Three-index inequalities that P, Q and G leave violated

Example 1: ScF₂⁺ (singlet), in the valence orbitals of 6-31G

ScF₂⁺, bent to 120°. Its nuclei are fixed at these points, in Å:
Sc 0 0 0.413
F2 0 1.55 −0.482
F3 0 −1.55 −0.482
We keep 16 electrons in 14 localized RHF/6-31G valence orbitals, freeze 22 core electrons and leave out everything beyond the span of the intrinsic atomic orbitals (built on a minimal ANO-RCC basis, with no 4p shell on Sc). Filled in Hartree–Fock: 1 = σ(Sc–F2), 2 = σ(Sc–F3), 3 = sp(F2), 4 = p(F2), 5 = px(F2), 6 = sp(F3), 7 = p(F3), 8 = px(F3). Empty: 9 = sd(Sc), 10 = dxz(Sc), 11 = dz²(Sc), 12 = dxy(Sc), 13 = dyz(Sc), 14 = sd′(Sc).

H is the Hamiltonian in these orbitals, defined by its integrals rounded to doubles, and E₀ is its lowest singlet energy, in this finite basis and not the continuum. Energies are in millihartree, measured from the Hartree–Fock energy, rounded to −958.44621 hartree. Hartree–Fock means the solution that our iterations reach, which need not be the lowest. Bounds are proved, rounding errors included, and other numbers are only computed. The bounds are rounded outwards, and the windows between them come from the printed numbers. A solve can stop short of its optimum, usually by under 0.1 millihartree, so two solves of the same program can differ slightly.

A lower bound L comes from a semidefinite program that writes H − L as a sum of squares, plus terms that vanish at this electron number and spin. The P, Q and G conditions supply the squares O†O in which O is a sum of terms a_p a_q (P), of terms a†_p a†_q (Q), or of terms a†_p a_q and a constant (G). The T2′ condition supplies (C + u)†(C + u) + (C + v)(C + v)†, whose three-body parts cancel. Here C is a sum of cubic terms a†_p a_q a_r, and u and v are sums of single annihilators. The T1 condition supplies C†C + CC† with C a sum of terms a_p a_q a_r. For a singlet, T1 and T2′ each split by the spin of C, into a doublet and a quartet part. The quartet part of T2′ has no u or v, so it is plain T2. The dual program minimizes the energy over one- and two-electron density matrices that give the vanishing terms a zero mean and no allowed square a negative one. No real state need have these relaxed density matrices. A square's mean is a quadratic form in its coefficients, so each condition says that this form's matrix has no negative eigenvalue. To write it, we normal-order the terms with respect to Hartree–Fock, and count distinct products of spin-orbital operators as orthonormal.

An upper bound comes from a trial state, for which we try two or more choices of orbitals and starting point, suggested by a rough solve with the whole T2′ doublet, and keep the most promising. Apart from the bound, we compute the state's second-order perturbation correction, from a random sample of its terms if there are too many to sum.

A selected-CI trial state of about 200,000 determinants in natural orbitals gives E₀ ≤ −52.49, and second-order perturbation theory would lower its energy by less than 0.01. P, Q and G give E₀ ≥ −57.76, so the window between the bounds is 5.27 wide.

We show by hand that no state has the relaxed density matrices of P, Q and G. Any C that is cubic in creators and annihilators has {C†, C} = C†C + CC† ≥ 0, and this anticommutator is at most a two-electron operator. To find short C that violate it, we take the terms that weigh most in the lowest eigenvectors of the T1 and T2 matrices, up to 900 for each spin and symmetry, and run a beam search over sums of up to four of them. Here are a few, picked for both violation and variety, with their coefficients rounded to integers. Spin orbitals are written as an orbital's number and a spin, n is a†a, and means are in thousandths. Everything is real, so ⟨{B†, A}⟩ = ⟨{A†, B}⟩.

Inequality 1 is of type T1, on 5 = px(F2), 8 = px(F3) and 12 = dxy(Sc).
Let C = a12↑ a8↑ a5↑.
{C†, C} = 1 − n5↑ − n8↑ − n12↑ + n5↑ n8↑ + n5↑ n12↑ + n8↑ n12↑
operator | trial state | relaxed
n5↑ | 991.34 | 990.13
n8↑ | 991.34 | 990.13
n12↑ | 12.26 | 12.73
n5↑ n8↑ | 982.73 | 981.55
n5↑ n12↑ | 6.18 | 5.48
n8↑ n12↑ | 6.18 | 5.48
At the relaxed density matrices:
⟨{C†, C}⟩ = 1000 − 990.13 − 990.13 − 12.73 + 981.55 + 5.48 + 5.48 = −0.48
That is negative, where the trial state gives 0.15. Imposing T1 on this triple of orbitals, with every choice of spins, raises the lower bound by 0.01.

Inequality 2 is of type T1, on 4 = p(F2), 7 = p(F3), 11 = dz²(Sc) and 14 = sd′(Sc).
Let A = a11↑ a7↑ a4↑ and B = a14↑ a7↑ a4↑.
{A†, A} = 1 − n4↑ − n7↑ − n11↑ + n4↑ n7↑ + n4↑ n11↑ + n7↑ n11↑
{B†, B} = 1 − n4↑ − n7↑ − n14↑ + n4↑ n7↑ + n4↑ n14↑ + n7↑ n14↑
{A†, B} = −a†11↑ a14↑ + n4↑ a†11↑ a14↑ + n7↑ a†11↑ a14↑
operator | trial state | relaxed
n4↑ | 993.51 | 991.70
n7↑ | 993.51 | 991.70
n11↑ | 6.69 | 8.07
n4↑ n7↑ | 987.04 | 985.32
n4↑ n11↑ | 3.62 | 3.89
n7↑ n11↑ | 3.62 | 3.89
a†11↑ a14↑ | −2.93 | −1.56
n4↑ a†11↑ a14↑ | −0.69 | 0.72
n7↑ a†11↑ a14↑ | −0.69 | 0.72
n14↑ | 10.51 | 10.44
n4↑ n14↑ | 8.12 | 6.48
n7↑ n14↑ | 8.12 | 6.48
At the relaxed density matrices:
⟨{A†, A}⟩ = 1000 − 991.70 − 991.70 − 8.07 + 985.32 + 3.89 + 3.89 = 1.63
⟨{B†, B}⟩ = 1000 − 991.70 − 991.70 − 10.44 + 985.32 + 6.48 + 6.48 = 4.44
⟨{A†, B}⟩ = 1.56 + 0.72 + 0.72 = 3.00
Take C = 3A − 2B. Then ⟨{C†, C}⟩ = 9·1.63 + 4·4.44 − 12·3.00 = −3.57.
That is negative, where the trial state gives 9.53. Imposing T1 on these triples of orbitals, with every choice of spins, raises the lower bound by less than 0.01.

Inequality 3 is of type T2, on 5 = px(F2), 8 = px(F3), 10 = dxz(Sc) and 12 = dxy(Sc).
Let A = a†8↓ a12↑ a8↑, B = a†5↓ a12↑ a5↑ and D = a†12↓ a12↑ a10↑.
{A†, A} = n8↓ + n8↑ n12↑ − n8↑ n8↓ − n8↓ n12↑
{B†, B} = n5↓ + n5↑ n12↑ − n5↑ n5↓ − n5↓ n12↑
{D†, D} = n12↓ + n10↑ n12↑ − n10↑ n12↓ − n12↑ n12↓
{A†, B} = −a†8↑ a†5↓ a8↓ a5↑
{A†, D} = −a†8↑ a†12↓ a8↓ a10↑
{B†, D} = −a†5↑ a†12↓ a5↓ a10↑
operator | trial state | relaxed
n8↓ | 991.34 | 990.13
n8↑ n12↑ | 6.18 | 5.48
n8↑ n8↓ | 984.55 | 982.45
n8↓ n12↑ | 10.87 | 10.77
a†8↑ a†5↓ a8↓ a5↑ | 0.02 | −0.13
a†8↑ a†12↓ a8↓ a10↑ | 3.07 | 3.53
n5↓ | 991.34 | 990.13
n5↑ n12↑ | 6.18 | 5.48
n5↑ n5↓ | 984.55 | 982.45
n5↓ n12↑ | 10.87 | 10.77
a†5↑ a†12↓ a5↓ a10↑ | −3.07 | −3.53
n12↓ | 12.26 | 12.73
n10↑ n12↑ | 0.05 | 0.13
n10↑ n12↓ | 0.76 | 0.91
n12↑ n12↓ | 2.07 | 2.68
At the relaxed density matrices:
⟨{A†, A}⟩ = 990.13 + 5.48 − 982.45 − 10.77 = 2.39
⟨{B†, B}⟩ = 990.13 + 5.48 − 982.45 − 10.77 = 2.39
⟨{D†, D}⟩ = 12.73 + 0.13 − 0.91 − 2.68 = 9.27
⟨{A†, B}⟩ = 0.13
⟨{A†, D}⟩ = −3.53
⟨{B†, D}⟩ = 3.53
Take C = 3A − 3B + 2D. Then ⟨{C†, C}⟩ = 9·2.39 + 9·2.39 + 4·9.27 − 18·0.13 − 12·3.53 − 12·3.53 = −6.96.
That is negative, where the trial state gives 2.40. Imposing T2′ on these triples of orbitals, with every choice of spins and any u and v, raises the lower bound by less than 0.01.

Inequality 4 is of type T1, on 4 = p(F2), 5 = px(F2), 7 = p(F3), 8 = px(F3), 11 = dz²(Sc), 12 = dxy(Sc) and 14 = sd′(Sc).
Let A = a12↑ a8↑ a4↓, B = a12↑ a5↑ a7↓, D = a8↑ a5↑ a11↓ and F = a8↑ a5↑ a14↓.
{A†, A} = 1 − n8↑ − n12↑ − n4↓ + n8↑ n12↑ + n4↓ n8↑ + n4↓ n12↑
{B†, B} = 1 − n5↑ − n12↑ − n7↓ + n5↑ n12↑ + n5↑ n7↓ + n7↓ n12↑
{D†, D} = 1 − n5↑ − n8↑ − n11↓ + n5↑ n8↑ + n5↑ n11↓ + n8↑ n11↓
{F†, F} = 1 − n5↑ − n8↑ − n14↓ + n5↑ n8↑ + n5↑ n14↓ + n8↑ n14↓
{A†, B} = a†8↑ a†4↓ a7↓ a5↑
{A†, D} = −a†12↑ a†4↓ a11↓ a5↑
{A†, F} = −a†12↑ a†4↓ a14↓ a5↑
{B†, D} = a†12↑ a†7↓ a11↓ a8↑
{B†, F} = a†12↑ a†7↓ a14↓ a8↑
{D†, F} = −a†11↓ a14↓ + n5↑ a†11↓ a14↓ + n8↑ a†11↓ a14↓
operator | trial state | relaxed
n8↑ | 991.34 | 990.13
n12↑ | 12.26 | 12.73
n4↓ | 993.51 | 991.70
n8↑ n12↑ | 6.18 | 5.48
n4↓ n8↑ | 984.89 | 983.01
n4↓ n12↑ | 11.38 | 11.02
a†8↑ a†4↓ a7↓ a5↑ | −0.01 | −0.10
a†12↑ a†4↓ a11↓ a5↑ | −3.56 | −3.97
a†12↑ a†4↓ a14↓ a5↑ | 2.77 | 3.29
n5↑ | 991.34 | 990.13
n7↓ | 993.51 | 991.70
n5↑ n12↑ | 6.18 | 5.48
n5↑ n7↓ | 984.89 | 983.01
n7↓ n12↑ | 11.38 | 11.02
a†12↑ a†7↓ a11↓ a8↑ | 3.56 | 3.97
a†12↑ a†7↓ a14↓ a8↑ | −2.77 | −3.29
n11↓ | 6.69 | 8.07
n5↑ n8↑ | 982.73 | 981.55
n5↑ n11↓ | 6.09 | 7.03
n8↑ n11↓ | 6.09 | 7.03
a†11↓ a14↓ | −2.93 | −1.56
n5↑ a†11↓ a14↓ | −2.68 | −1.50
n8↑ a†11↓ a14↓ | −2.68 | −1.50
n14↓ | 10.51 | 10.44
n5↑ n14↓ | 9.41 | 8.37
n8↑ n14↓ | 9.41 | 8.37
At the relaxed density matrices:
⟨{A†, A}⟩ = 1000 − 990.13 − 12.73 − 991.70 + 5.48 + 983.01 + 11.02 = 4.95
⟨{B†, B}⟩ = 1000 − 990.13 − 12.73 − 991.70 + 5.48 + 983.01 + 11.02 = 4.95
⟨{D†, D}⟩ = 1000 − 990.13 − 990.13 − 8.07 + 981.55 + 7.03 + 7.03 = 7.28
⟨{F†, F}⟩ = 1000 − 990.13 − 990.13 − 10.44 + 981.55 + 8.37 + 8.37 = 7.59
⟨{A†, B}⟩ = −0.10
⟨{A†, D}⟩ = 3.97
⟨{A†, F}⟩ = −3.29
⟨{B†, D}⟩ = 3.97
⟨{B†, F}⟩ = −3.29
⟨{D†, F}⟩ = 1.56 − 1.50 − 1.50 = −1.44
Take C = 2A + 2B − 2D + F. Then ⟨{C†, C}⟩ = 4·4.95 + 4·4.95 + 4·7.28 + 7.59 − 8·0.10 − 8·3.97 − 4·3.29 − 8·3.97 − 4·3.29 + 4·1.44 = −8.57.
That is negative, where the trial state gives 3.76. Imposing T1 on these triples of orbitals, with every choice of spins, raises the lower bound by 0.05.

Inequality 5 is of type T2, on 9 = sd(Sc), 11 = dz²(Sc), 12 = dxy(Sc), 13 = dyz(Sc) and 14 = sd′(Sc).
Let A = a†9↑ a13↑ a12↑, B = a†14↑ a13↑ a12↑, D = a†9↓ a13↓ a12↑ and F = a†11↑ a13↑ a12↑.
{A†, A} = n9↑ − n9↑ n12↑ − n9↑ n13↑ + n12↑ n13↑
{B†, B} = n14↑ + n12↑ n13↑ − n12↑ n14↑ − n13↑ n14↑
{D†, D} = n9↓ − n9↓ n12↑ + n12↑ n13↓ − n9↓ n13↓
{F†, F} = n11↑ − n11↑ n12↑ − n11↑ n13↑ + n12↑ n13↑
{A†, B} = a†14↑ a9↑ − n12↑ a†14↑ a9↑ − n13↑ a†14↑ a9↑
{A†, D} = a†13↑ a†9↓ a13↓ a9↑
{A†, F} = a†11↑ a9↑ − n12↑ a†11↑ a9↑ − n13↑ a†11↑ a9↑
{B†, D} = a†13↑ a†9↓ a13↓ a14↑
{B†, F} = a†11↑ a14↑ − n12↑ a†11↑ a14↑ − n13↑ a†11↑ a14↑
{D†, F} = a†11↑ a†13↓ a9↓ a13↑
operator | trial state | relaxed
n9↑ | 1.40 | 6.66
n9↑ n12↑ | 0.16 | 3.30
n9↑ n13↑ | 0.15 | 3.45
n12↑ n13↑ | 1.69 | 1.92
a†14↑ a9↑ | −3.02 | −1.32
n12↑ a†14↑ a9↑ | −0.41 | 0.96
n13↑ a†14↑ a9↑ | −0.37 | 1.19
a†13↑ a†9↓ a13↓ a9↑ | 0.04 | −0.71
a†11↑ a9↑ | 1.10 | 1.66
n12↑ a†11↑ a9↑ | 0.11 | 1.19
n13↑ a†11↑ a9↑ | 0.24 | 1.47
n14↑ | 10.51 | 10.44
n12↑ n14↑ | 1.39 | 2.32
n13↑ n14↑ | 1.33 | 2.29
a†13↑ a†9↓ a13↓ a14↑ | −0.13 | −0.39
a†11↑ a14↑ | −2.93 | −1.56
n12↑ a†11↑ a14↑ | −0.32 | 0.12
n13↑ a†11↑ a14↑ | −0.80 | −0.25
n9↓ | 1.40 | 6.66
n9↓ n12↑ | 0.15 | 2.59
n12↑ n13↓ | 1.94 | 2.24
n9↓ n13↓ | 0.15 | 3.45
a†11↑ a†13↓ a9↓ a13↑ | −0.07 | −0.45
n11↑ | 6.69 | 8.07
n11↑ n12↑ | 0.74 | 1.23
n11↑ n13↑ | 0.57 | 1.12
At the relaxed density matrices:
⟨{A†, A}⟩ = 6.66 − 3.30 − 3.45 + 1.92 = 1.83
⟨{B†, B}⟩ = 10.44 + 1.92 − 2.32 − 2.29 = 7.75
⟨{D†, D}⟩ = 6.66 − 2.59 + 2.24 − 3.45 = 2.86
⟨{F†, F}⟩ = 8.07 − 1.23 − 1.12 + 1.92 = 7.64
⟨{A†, B}⟩ = −1.32 − 0.96 − 1.19 = −3.47
⟨{A†, D}⟩ = −0.71
⟨{A†, F}⟩ = 1.66 − 1.19 − 1.47 = −1.00
⟨{B†, D}⟩ = −0.39
⟨{B†, F}⟩ = −1.56 − 0.12 + 0.25 = −1.43
⟨{D†, F}⟩ = −0.45
Take C = 4A + 2B + D + F. Then ⟨{C†, C}⟩ = 16·1.83 + 4·7.75 + 2.86 + 7.64 − 16·3.47 − 8·0.71 − 8·1.00 − 4·0.39 − 4·1.43 − 2·0.45 = −6.60.
That is negative, where the trial state gives 55.09. Imposing T2′ on these triples of orbitals, with every choice of spins and any u and v, raises the lower bound by 0.01.

Now we try longer operators. For each condition below we find the lowest eigenvector of its whole matrix at the relaxed density matrices of P, Q and G. We rank its cubic terms by their squared coefficient times their diagonal element's height above that eigenvalue. We take the highest, with every choice of spins on the same orbitals, and impose the condition on those alone, with any u and v for T2′. The eigenvalues are those of that smaller matrix, in thousandths. A negative eigenvalue is a violation, and any above −0.05 is shown as 0.

T1 doublet:
cubic terms | lowest eigenvalue | fifth | E₀ ≥ | gain
14 | 0 | 0 | −57.76 | 0.00
45 | 0 | 0 | −57.76 | 0.00
138 | −1.9 | −1.0 | −57.35 | 0.41
910 (all) | −2.6 | −2.1 | −55.29 | 2.47

T1 quartet:
cubic terms | lowest eigenvalue | fifth | E₀ ≥ | gain
10 | −0.9 | 0 | −57.71 | 0.05
30 | −1.3 | 0 | −57.62 | 0.14
364 (all) | −1.7 | −1.4 | −55.75 | 2.01

T2′ doublet:
cubic terms | lowest eigenvalue | fifth | E₀ ≥ | gain
18 | 0 | 0 | −57.76 | 0.00
51 | −0.8 | 0 | −57.74 | 0.02
144 | −4.9 | −0.7 | −56.94 | 0.82
390 | −7.5 | −3.3 | −55.03 | 2.73
2744 (all) | −8.6 | −7.9 | −52.66 | 5.10

Example 2: NeF⁺ at 2.20 Å (singlet), in 6-311G

The definitions and methods carry over from above, with every symbol now referring to this example.

NeF⁺, with its nuclei 2.20 Å apart along z. We keep 14 electrons in 24 localized RHF/6-311G orbitals, and freeze 4 core electrons. Filled in Hartree–Fock: 1 = s(Ne), 2 = px(Ne), 3 = py(Ne), 4 = pz(Ne), 5 = s(F), 6 = px(F), 7 = py(F). Empty: 8 = pz(F). Outer (empty, and beyond the valence shells): 9–16 = s, s′, px, py, pz, px′, py′, pz′ on Ne; 17–24 = s, s′, px, py, pz, px′, py′, pz′ on F.

Energies are in millihartree, measured from the Hartree–Fock energy, rounded to −227.19212 hartree.

A selected-CI trial state of about 1 million determinants in localized orbitals gives E₀ ≤ −255.5, and second-order perturbation theory would lower its energy by 0.09. P, Q and G give E₀ ≥ −347.6, so the window between the bounds is 92.1 wide.

Inequality 1 is of type T1, on 3 = py(Ne), 7 = py(F) and 12 = outer py(Ne).
Let C = a12↑ a7↑ a3↑.
{C†, C} = 1 − n3↑ − n7↑ − n12↑ + n3↑ n7↑ + n3↑ n12↑ + n7↑ n12↑
operator | trial state | relaxed
n3↑ | 992.4 | 928.0
n7↑ | 912.8 | 754.0
n12↑ | 6.5 | 10.0
n3↑ n7↑ | 905.8 | 682.5
n3↑ n12↑ | 0.4 | 0.4
n7↑ n12↑ | 5.9 | 1.1
At the relaxed density matrices:
⟨{C†, C}⟩ = 1000 − 928.0 − 754.0 − 10.0 + 682.5 + 0.4 + 1.1 = −8.0
That is negative, where the trial state gives 0.4. Imposing T1 on this triple of orbitals, with every choice of spins, raises the lower bound by 0.02.

Inequality 2 is of type T2, on 3 = py(Ne), 6 = px(F) and 7 = py(F).
Let C = a†3↓ a7↑ a6↑.
{C†, C} = n3↓ + n6↑ n7↑ − n3↓ n6↑ − n3↓ n7↑
operator | trial state | relaxed
n3↓ | 992.4 | 928.0
n6↑ n7↑ | 827.1 | 509.5
n3↓ n6↑ | 905.8 | 723.4
n3↓ n7↑ | 906.5 | 721.4
At the relaxed density matrices:
⟨{C†, C}⟩ = 928.0 + 509.5 − 723.4 − 721.4 = −7.3
That is negative, where the trial state gives 7.2. Imposing T2′ on this triple of orbitals, with every choice of spins and any u and v, raises the lower bound by less than 0.01.

Inequality 3 is of type T1, on 2 = px(Ne), 3 = py(Ne) and 12 = outer py(Ne).
Let C = a12↑ a3↑ a2↓.
{C†, C} = 1 − n3↑ − n12↑ − n2↓ + n3↑ n12↑ + n2↓ n3↑ + n2↓ n12↑
operator | trial state | relaxed
n3↑ | 992.4 | 928.0
n12↑ | 6.5 | 10.0
n2↓ | 992.4 | 928.0
n3↑ n12↑ | 0.4 | 0.4
n2↓ n3↑ | 985.9 | 857.4
n2↓ n12↑ | 5.5 | 3.9
At the relaxed density matrices:
⟨{C†, C}⟩ = 1000 − 928.0 − 10.0 − 928.0 + 0.4 + 857.4 + 3.9 = −4.3
That is negative, where the trial state gives 0.5. Imposing T1 on this triple of orbitals, with every choice of spins, raises the lower bound by 1.68.

Inequality 4 is of type T2, on 3 = py(Ne), 4 = pz(Ne), 6 = px(F), 7 = py(F) and 8 = pz(F).
Let A = a†3↓ a8↑ a6↑ and B = a†4↓ a7↑ a6↑.
{A†, A} = n3↓ + n6↑ n8↑ − n3↓ n6↑ − n3↓ n8↑
{B†, B} = n4↓ + n6↑ n7↑ − n4↓ n6↑ − n4↓ n7↑
{A†, B} = −a†8↑ a†4↓ a3↓ a7↑
operator | trial state | relaxed
n3↓ | 992.4 | 928.0
n6↑ n8↑ | 126.2 | 420.7
n3↓ n6↑ | 905.8 | 723.4
n3↓ n8↑ | 204.7 | 609.9
a†8↑ a†4↓ a3↓ a7↑ | 5.0 | 35.2
n4↓ | 947.6 | 916.2
n6↑ n7↑ | 827.1 | 509.5
n4↓ n6↑ | 862.2 | 695.8
n4↓ n7↑ | 862.3 | 695.8
At the relaxed density matrices:
⟨{A†, A}⟩ = 928.0 + 420.7 − 723.4 − 609.9 = 15.4
⟨{B†, B}⟩ = 916.2 + 509.5 − 695.8 − 695.8 = 34.1
⟨{A†, B}⟩ = −35.2
Take C = A + B. Then ⟨{C†, C}⟩ = 15.4 + 34.1 − 2·35.2 = −20.9.
That is negative, where the trial state gives 48.3. Imposing T2′ on these triples of orbitals, with every choice of spins and any u and v, raises the lower bound by less than 0.01.

Inequality 5 is of type T2, on 1 = s(Ne), 2 = px(Ne), 6 = px(F), 9 = outer s(Ne) and 11 = outer px(Ne).
Let A = a†9↑ a11↑ a6↑ and B = a†1↑ a6↑ a2↑.
{A†, A} = n9↑ − n6↑ n9↑ + n6↑ n11↑ − n9↑ n11↑
{B†, B} = n1↑ − n1↑ n2↑ − n1↑ n6↑ + n2↑ n6↑
{A†, B} = −a†1↑ a†11↑ a9↑ a2↑
operator | trial state | relaxed
n9↑ | 3.8 | 6.1
n6↑ n9↑ | 3.4 | 3.1
n6↑ n11↑ | 5.9 | 1.1
n9↑ n11↑ | 0.2 | 2.6
a†1↑ a†11↑ a9↑ a2↑ | −3.8 | −4.5
n1↑ | 996.3 | 994.7
n1↑ n2↑ | 988.9 | 923.9
n1↑ n6↑ | 909.4 | 751.6
n2↑ n6↑ | 905.8 | 682.5
At the relaxed density matrices:
⟨{A†, A}⟩ = 6.1 − 3.1 + 1.1 − 2.6 = 1.5
⟨{B†, B}⟩ = 994.7 − 923.9 − 751.6 + 682.5 = 1.7
⟨{A†, B}⟩ = 4.5
Take C = A − B. Then ⟨{C†, C}⟩ = 1.5 + 1.7 − 2·4.5 = −5.8.
That is negative, where the trial state gives 2.3. Imposing T2′ on these triples of orbitals, with every choice of spins and any u and v, raises the lower bound by 0.02.

Inequality 6 is of type T2, on 2 = px(Ne), 4 = pz(Ne), 6 = px(F), 7 = py(F) and 8 = pz(F).
Let A = a†2↓ a8↑ a7↑, B = a†4↓ a7↑ a6↑ and D = a†2↓ a7↑ a4↑.
{A†, A} = n2↓ + n7↑ n8↑ − n2↓ n7↑ − n2↓ n8↑
{B†, B} = n4↓ + n6↑ n7↑ − n4↓ n6↑ − n4↓ n7↑
{D†, D} = n2↓ + n4↑ n7↑ − n2↓ n4↑ − n2↓ n7↑
{A†, B} = a†8↑ a†4↓ a2↓ a6↑
{A†, D} = −n7↑ a†8↑ a4↑ + n2↓ a†8↑ a4↑
{B†, D} = −a†6↑ a†2↓ a4↓ a4↑
operator | trial state | relaxed
n2↓ | 992.4 | 928.0
n7↑ n8↑ | 126.2 | 420.8
n2↓ n7↑ | 905.8 | 723.5
n2↓ n8↑ | 204.7 | 609.9
a†8↑ a†4↓ a2↓ a6↑ | 5.0 | 35.1
n7↑ a†8↑ a4↑ | −138.9 | −43.1
n2↓ a†8↑ a4↑ | −139.1 | −47.3
n4↓ | 947.6 | 916.2
n6↑ n7↑ | 827.1 | 509.5
n4↓ n6↑ | 862.2 | 695.8
n4↓ n7↑ | 862.3 | 695.8
a†6↑ a†2↓ a4↓ a4↑ | −2.0 | −12.3
n4↑ n7↑ | 862.0 | 685.0
n2↓ n4↑ | 941.8 | 846.2
At the relaxed density matrices:
⟨{A†, A}⟩ = 928.0 + 420.8 − 723.5 − 609.9 = 15.4
⟨{B†, B}⟩ = 916.2 + 509.5 − 695.8 − 695.8 = 34.1
⟨{D†, D}⟩ = 928.0 + 685.0 − 846.2 − 723.5 = 43.3
⟨{A†, B}⟩ = 35.1
⟨{A†, D}⟩ = 43.1 − 47.3 = −4.2
⟨{B†, D}⟩ = 12.3
Take C = 3A − 2B + D. Then ⟨{C†, C}⟩ = 9·15.4 + 4·34.1 + 43.3 − 12·35.1 − 6·4.2 − 4·12.3 = −177.3.
That is negative, where the trial state gives 211.3. Imposing T2′ on these triples of orbitals, with every choice of spins and any u and v, raises the lower bound by less than 0.01.

Inequality 7 is of type T1, on 1 = s(Ne), 2 = px(Ne), 6 = px(F), 9 = outer s(Ne), 11 = outer px(Ne), 19 = outer px(F) and 22 = outer px′(F).
Let A = a11↑ a6↑ a2↑, B = a19↑ a6↑ a2↑, D = a22↑ a6↑ a2↑ and F = a9↑ a6↑ a1↑.
{A†, A} = 1 − n2↑ − n6↑ − n11↑ + n2↑ n6↑ + n2↑ n11↑ + n6↑ n11↑
{B†, B} = 1 − n2↑ − n6↑ − n19↑ + n2↑ n6↑ + n2↑ n19↑ + n6↑ n19↑
{D†, D} = 1 − n2↑ − n6↑ − n22↑ + n2↑ n6↑ + n2↑ n22↑ + n6↑ n22↑
{F†, F} = 1 − n1↑ − n6↑ − n9↑ + n1↑ n6↑ + n1↑ n9↑ + n6↑ n9↑
{A†, B} = −a†11↑ a19↑ + n2↑ a†11↑ a19↑ + n6↑ a†11↑ a19↑
{A†, D} = −a†11↑ a22↑ + n2↑ a†11↑ a22↑ + n6↑ a†11↑ a22↑
{A†, F} = a†2↑ a†11↑ a9↑ a1↑
{B†, D} = −a†19↑ a22↑ + n2↑ a†19↑ a22↑ + n6↑ a†19↑ a22↑
{B†, F} = a†2↑ a†19↑ a9↑ a1↑
{D†, F} = a†2↑ a†22↑ a9↑ a1↑
operator | trial state | relaxed
n2↑ | 992.42 | 927.99
n6↑ | 912.79 | 753.99
n11↑ | 6.49 | 9.95
n2↑ n6↑ | 905.79 | 682.47
n2↑ n11↑ | 0.35 | 0.35
n6↑ n11↑ | 5.93 | 1.10
a†11↑ a19↑ | 0.49 | 1.17
n2↑ a†11↑ a19↑ | 0.20 | 0.17
n6↑ a†11↑ a19↑ | 0.28 | 0.07
a†11↑ a22↑ | 0.14 | 0.36
n2↑ a†11↑ a22↑ | 0.09 | 0.06
n6↑ a†11↑ a22↑ | 0.05 | 0.01
a†2↑ a†11↑ a9↑ a1↑ | −0.24 | −0.68
n19↑ | 4.19 | 5.36
n2↑ n19↑ | 4.14 | 2.31
n6↑ n19↑ | 0.21 | 0.24
a†19↑ a22↑ | 2.47 | 2.82
n2↑ a†19↑ a22↑ | 2.45 | 1.09
n6↑ a†19↑ a22↑ | 0.10 | 0.07
a†2↑ a†19↑ a9↑ a1↑ | −0.01 | −0.04
n22↑ | 1.80 | 1.90
n2↑ n22↑ | 1.79 | 0.64
n6↑ n22↑ | 0.06 | 0.02
a†2↑ a†22↑ a9↑ a1↑ | 0.00 | −0.01
n1↑ | 996.26 | 994.74
n9↑ | 3.76 | 6.11
n1↑ n6↑ | 909.36 | 751.63
n1↑ n9↑ | 1.07 | 1.75
n6↑ n9↑ | 3.38 | 3.10
At the relaxed density matrices:
⟨{A†, A}⟩ = 1000 − 927.99 − 753.99 − 9.95 + 682.47 + 0.35 + 1.10 = −8.01
⟨{B†, B}⟩ = 1000 − 927.99 − 753.99 − 5.36 + 682.47 + 2.31 + 0.24 = −2.32
⟨{D†, D}⟩ = 1000 − 927.99 − 753.99 − 1.90 + 682.47 + 0.64 + 0.02 = −0.75
⟨{F†, F}⟩ = 1000 − 994.74 − 753.99 − 6.11 + 751.63 + 1.75 + 3.10 = 1.64
⟨{A†, B}⟩ = −1.17 + 0.17 + 0.07 = −0.93
⟨{A†, D}⟩ = −0.36 + 0.06 + 0.01 = −0.29
⟨{A†, F}⟩ = −0.68
⟨{B†, D}⟩ = −2.82 + 1.09 + 0.07 = −1.66
⟨{B†, F}⟩ = −0.04
⟨{D†, F}⟩ = −0.01
Take C = 8A + B + D + F. Then ⟨{C†, C}⟩ = −64·8.01 − 2.32 − 0.75 + 1.64 − 16·0.93 − 16·0.29 − 16·0.68 − 2·1.66 − 2·0.04 − 2·0.01 = −547.89.
That is negative, where the trial state gives 22.19. Imposing T1 on these triples of orbitals, with every choice of spins, raises the lower bound by 0.03.

Now we try longer operators.

T1 quartet:
cubic terms | lowest eigenvalue | fifth | E₀ ≥ | gain
10 | −9.3 | 0 | −347.5 | 0.1
30 | −9.3 | −1.9 | −347.5 | 0.1
100 | −9.3 | −3.3 | −346.1 | 1.5
2024 (all) | −9.3 | −9.2 | −334.3 | 13.3

T2′ doublet:
cubic terms | lowest eigenvalue | fifth | E₀ ≥ | gain
13 | 0 | 0 | −347.6 | 0.0
45 | −7.5 | 0 | −347.5 | 0.1
134 | −14.6 | −0.4 | −345.7 | 1.9
442 | −19.0 | −6.3 | −332.5 | 15.1
1342 | −20.5 | −9.1 | −314.3 | 33.3
13824 (all) | −20.7 | −11.8 | −285.8 | 61.8